Sn–D stretches of difluorostannane, deuterated, with 2 quanta

In difluorostannane (SMILES [F][SnH2][F]), take 2 Sn–D bonds that share their Sn atom (with D in place of H), and no other motion. With Δrᵢ a bond's extension and Morse parameters a = 1.32 Å⁻¹, let xᵢ = aᵢΔrᵢ ∈ ℝ, pᵢ = −i∂/∂xᵢ and yᵢ = 1 − exp(−xᵢ). Masses, angles and B3LYP/def2-SVP force constants, rounded, give in cm⁻¹

H = 14.8(p₁² + p₂²) − 0.27p₁p₂ + 32600(y₁² + y₂²) − 570y₁y₂.

With eigenvalues E₀ ≤ E₁ ≤ … counted by multiplicity, enclose the cluster E₃ to E₅, in which the bonds share 2 quanta. All claims are about this model, not about experiment.

Bounds, including derived ones and the highest Ritz value, are rounded outwards (lower ones down, upper ones up), and the fraction paid for each cross term is rounded up. Percentages come from the printed numbers.

Uncoupled, the Morse levels are 1389.216(v + ½) − 14.8(v + ½)². In products of those states the cluster's diagonal energies are 4071.1 for |20⟩, |02⟩; 4100.5 for |11⟩. Moving one quantum gives elements such as ⟨20|H|11⟩ = −16.7; for harmonic bonds 1 and 2 with a single quantum it would be −0.135·46.93 − 285/46.93 = −12.4, where 46.93 is √(32600/14.8). The eigenvalues of this block are the usual local-mode estimate, and are not bounds.

To count levels, pay for each cross term out of its two squares (2|ab| ≤ a² + b²). That leaves 0.99 of the pᵢ² terms and 0.991 of the yᵢ² terms, so H is at least a sum of Morse oscillators with levels 1376.018(v + ½) − 14.652(v + ½)². It gives E₃ ≥ 4032.8, which is 25.0 too low. But it has just 6 states with at most 2 quanta, and the lowest of the others, |03⟩, proves E₆ ≥ 5320.9.

That is 1207 above the highest Ritz value in those 6 products, 4113.56, so Temple's inequality, with that Ritz vector's variance, gives E₅ ≥ 4113.52. For the other levels it would divide by spacings inside the cluster. Lehmann's method needs only the outer gap: if (H − λ)(H − 5320.9) is negative on a j-dimensional space, then E_(6−j) > λ. The table gives the distance between Lehmann's and Ritz's bounds before rounding (but with their floating-point margins), for three levels and for the widest in the cluster, which is also given relative to the cluster's spread of 55.7.

quanta in the basis | functions | E₀ | E₃ | E₅ | widest | widest/spread | time
≤ 2 | 6 | 8.6×10⁻⁷ | 0.0061 | 0.022 | 0.026 | 0.047% | 20 ms
≤ 4 | 15 | 1.0×10⁻⁸ | 3.4×10⁻⁵ | 5.0×10⁻⁵ | 5.0×10⁻⁵ | 9.0×10⁻⁵% | 20 ms
≤ 6 | 28 | 1.2×10⁻⁸ | 1.3×10⁻⁷ | 2.5×10⁻⁷ | 2.5×10⁻⁷ | 4.5×10⁻⁷% | 30 ms
≤ 8 | 45 | 1.7×10⁻⁸ | 8.5×10⁻⁹ | 1.0×10⁻⁸ | 1.0×10⁻⁸ | 1.8×10⁻⁸% | 30 ms

The best enclosures are 1381.75031 ≤ E₀ ≤ 1381.75032 and the following. The last column is the Ritz state's weight on products with all quanta in one bond, uncertified.

level | enclosure | block's eigenvalue | which is | weight
E₃ | [4057.78107, 4057.78108] | 4057.78622 | too high | 0.77
E₄ | [4071.36088, 4071.36089] | 4071.3791 | too high | 1.00
E₅ | [4113.53083, 4113.53084] | 4113.5460 | too high | 0.23

The same calculation encloses the lower clusters. The lowest 2 levels of a cluster span [24.023, 24.024] with 1 quantum and [13.579, 13.580] with 2. So for these Sn–D bonds the span provably shrinks from 1 to 2 quanta.

Gaps and ratios use the printed bounds unless stated. Intermediate decimals and uncertified values are each rounded from full precision.